When does the well (1 + r)²e^(−r) first bind in the s wave? Pointwise and averaged bounds

Take H = −∇² − g v(r) (ħ = 1, mass ½) in the continuum in three dimensions, with v(r) = (1 + r)²e^(−r). Bound states with ℓ = 0 appear at g = g₁, g₂, …. Write the radial function at zero energy as f/r, and bound g₁ by iterating from f₀ = 1. Compare the start 1 − e^(−r), and the case of v multiplied by e^(−r).

Bounds are rounded outwards (lower ones down, upper ones up), and Temple's parameter ρ is rounded down. Errors and gaps come from the printed numbers.

Let h = Gf be the bounded solution of −h″ = v f with h(0) = 0. G has a positive kernel and eigenvalues 1/gⱼ, so g₁ lies between the extremes of f/Gf for any positive f (Collatz–Wielandt). Put fₙ₊₁ = Gfₙ.

v f₀ = (1 + 2r + r²)e^(−r)
f₁ = 11 − (11 + 6r + r²)e^(−r)
f₀/f₁ has its minimum 1/11 = 1/11 ≈ 0.090909 at r = ∞, and diverges at r = 0.
v f₁ = (11 + 22r + 11r²)e^(−r) − (11 + 28r + 24r² + 8r³ + r⁴)e^(−2r)
f₂ = 755/8 − (121 + 66r + 11r²)e^(−r) + (213/8 + 31r + 57r²/4 + 3r³ + r⁴/4)e^(−2r)
f₁/f₂ has its minimum 11/(755/8) = 88/755 ≈ 0.11656 at r = ∞, and has its maximum, from the slopes, 5/(131/4) = 20/131 ≈ 0.15267 at r = 0.
v f₂ = (755/8 + 755r/4 + 755r²/8)e^(−r) − (121 + 308r + 264r² + 88r³ + 11r⁴)e^(−2r) + (213/8 + 337r/4 + 823r²/8 + 125r³/2 + 41r⁴/2 + 7r⁵/2 + r⁶/4)e^(−3r)
f₃ = 4507909/5832 − (8305/8 + 2265r/4 + 755r²/8)e^(−r) + (2343/8 + 341r + 627r²/4 + 33r³ + 11r⁴/4)e^(−2r) − (161611/5832 + 48565r/972 + 8317r²/216 + 2609r³/162 + 104r⁴/27 + r⁵/2 + r⁶/36)e^(−3r)
f₂/f₃ has its minimum (755/8)/(4507909/5832) = 550395/4507909 ≈ 0.12210 at r = ∞, and has its maximum, from the slopes, (131/4)/(126503/486) = 31833/253006 ≈ 0.12582 at r = 0. Then f₄ is found in the same way, but not written out.

G is symmetric, so aᵢ₊ⱼ = ∫₀^∞ v fᵢ fⱼ dr depends only on i + j, and each aₖ/aₖ₊₁ is a Rayleigh quotient above g₁.
a₀ = 1 + 2 + 2 = 5
a₁ = 11 + 22 + 22 − 11/2 − 7 − 6 − 3 − 3/4 = 131/4 = 32.75, a₀/a₁ = 20/131 ≈ 0.1526718
a₂ = 126503/486 ≈ 260.2942, a₁/a₂ = 31833/253006 ≈ 0.1258192
a₃ ≈ 2105.0422, a₂/a₃ ≈ 0.1236527
a₄ ≈ 17063.812, a₃/a₄ ≈ 0.1233630

Temple's inequality needs a number ρ ≤ g₂. Here Tr G = ∫ r v dr = 11, so g₁ ≤ a₁/a₂ ≤ 0.1259 gives g₂ ≥ 1/(11 − 1/0.1259) ≥ 0.327. With ρ = 0.327, g₁ ≥ (ρaₖ₊₁ − aₖ)/(ρaₖ₊₂ − aₖ₊₁) if the numerator is positive, and k = 0 gives about 5.70925/52.3662. The row for fₙ gives the extremes of fₙ₋₁/fₙ, and then Temple's lower and Rayleigh's upper bound from the unrounded moments up to a₂ₙ, each pair with its relative gap.

iterate | least ratio | greatest | gap/g₁ | Temple | Rayleigh | gap/g₁
f₁ | 0.090 | none | open | 0.109 | 0.1259 | 14%
f₂ | 0.1165 | 0.153 | 30% | 0.12318 | 0.123363 | 0.15%
f₃ | 0.1220 | 0.1259 | 3.2% | 0.1233092 | 0.1233133 | 0.0033%
f₄ | 0.12310 | 0.12366 | 0.45% | 0.123311950 | 0.123312048 | 0.000079%

A validated node count gives 0.1233120178 < g₁ < 0.1233120180, and g₂ ≈ 0.7879. Measured from the middle of that interval, the last step divided the least ratio's error by 6.2 and Rayleigh's by 43. Knowing g₂ ≥ 0.787 would raise Temple's bound at f₂ to 0.1233090, and cut its error from 0.11% to 0.0024%.

Starting instead from f₀ = 1 − e^(−r):
v f₀ = (1 + 2r + r²)e^(−r) − (1 + 2r + r²)e^(−2r)
f₁ = 79/8 − (11 + 6r + r²)e^(−r) + (9/8 + r + r²/4)e^(−2r)
f₀/f₁ has its minimum 1/(79/8) = 8/79 ≈ 0.10127 at r = ∞, and has its maximum, from the slopes, 1/(15/4) = 4/15 ≈ 0.26667 at r = 0.
v f₁ = (79/8 + 79r/4 + 79r²/8)e^(−r) − (11 + 28r + 24r² + 8r³ + r⁴)e^(−2r) + (9/8 + 13r/4 + 27r²/8 + 3r³/2 + r⁴/4)e^(−3r)
f₂ = 160973/1944 − (869/8 + 237r/4 + 79r²/8)e^(−r) + (213/8 + 31r + 57r²/4 + 3r³ + r⁴/4)e^(−2r) − (1565/1944 + 419r/324 + 59r²/72 + 13r³/54 + r⁴/36)e^(−3r)
f₁/f₂ has its minimum (79/8)/(160973/1944) = 19197/160973 ≈ 0.11926 at r = ∞, and has its maximum, from the slopes, (15/4)/(2288/81) = 1215/9152 ≈ 0.13276 at r = 0.
a₀ = 1 + 2 + 2 − 1 − 1 − 1/2 + 1/3 + 2/9 + 2/27 = 169/54 ≈ 3.129630
a₁ = 1016861/41472 ≈ 24.51922, a₀/a₁ = 129792/1016861 ≈ 0.1276399
a₂ ≈ 197.8451, a₁/a₂ ≈ 0.1239314
So a₁/a₂ gives g₁ ≤ 0.12394, an error of 0.51% instead of 2.1%, and f₁/f₂ lies between 0.1192 and 0.1328, a gap of 11% instead of 30%.

For v multiplied by e^(−r), from f₀ = 1:
v f₀ = (1 + 2r + r²)e^(−2r)
f₁ = 9/8 − (9/8 + r + r²/4)e^(−2r)
f₀/f₁ has its minimum 1/(9/8) = 8/9 ≈ 0.88889 at r = ∞, and diverges at r = 0.
v f₁ = (9/8 + 9r/4 + 9r²/8)e^(−2r) − (9/8 + 13r/4 + 27r²/8 + 3r³/2 + r⁴/4)e^(−4r)
f₂ = 1991/2048 − (81/64 + 9r/8 + 9r²/32)e^(−2r) + (601/2048 + 139r/256 + 99r²/256 + r³/8 + r⁴/64)e^(−4r)
f₁/f₂ has its minimum (9/8)/(1991/2048) = 2304/1991 ≈ 1.1572 at r = ∞, and has its maximum, from the slopes, (5/4)/(397/512) = 640/397 ≈ 1.6121 at r = 0.
a₀ = 1/2 + 1/2 + 1/4 = 5/4 = 1.25
a₁ = 9/16 + 9/16 + 9/32 − 9/32 − 13/64 − 27/256 − 9/256 − 3/512 = 397/512 ≈ 0.7753906, a₀/a₁ = 640/397 ≈ 1.612091
a₂ = 304207/497664 ≈ 0.6112699, a₁/a₂ = 385884/304207 ≈ 1.268492
a₃ ≈ 0.4929881, a₂/a₃ ≈ 1.239928
a₄ ≈ 0.3989000, a₃/a₄ ≈ 1.235869
Tr G = 9/8 = 1.125 and g₁ ≤ a₁/a₂ ≤ 1.269 allow ρ = 2.96. Temple's quotient at f₂ is about 0.847975/0.687756, so the moments give 1.2329 ≤ g₁ ≤ 1.23587, while f₁/f₂ lies between 1.157 and 1.62. These gaps are 0.24% and 37% of the node count's g₁ ≈ 1.235.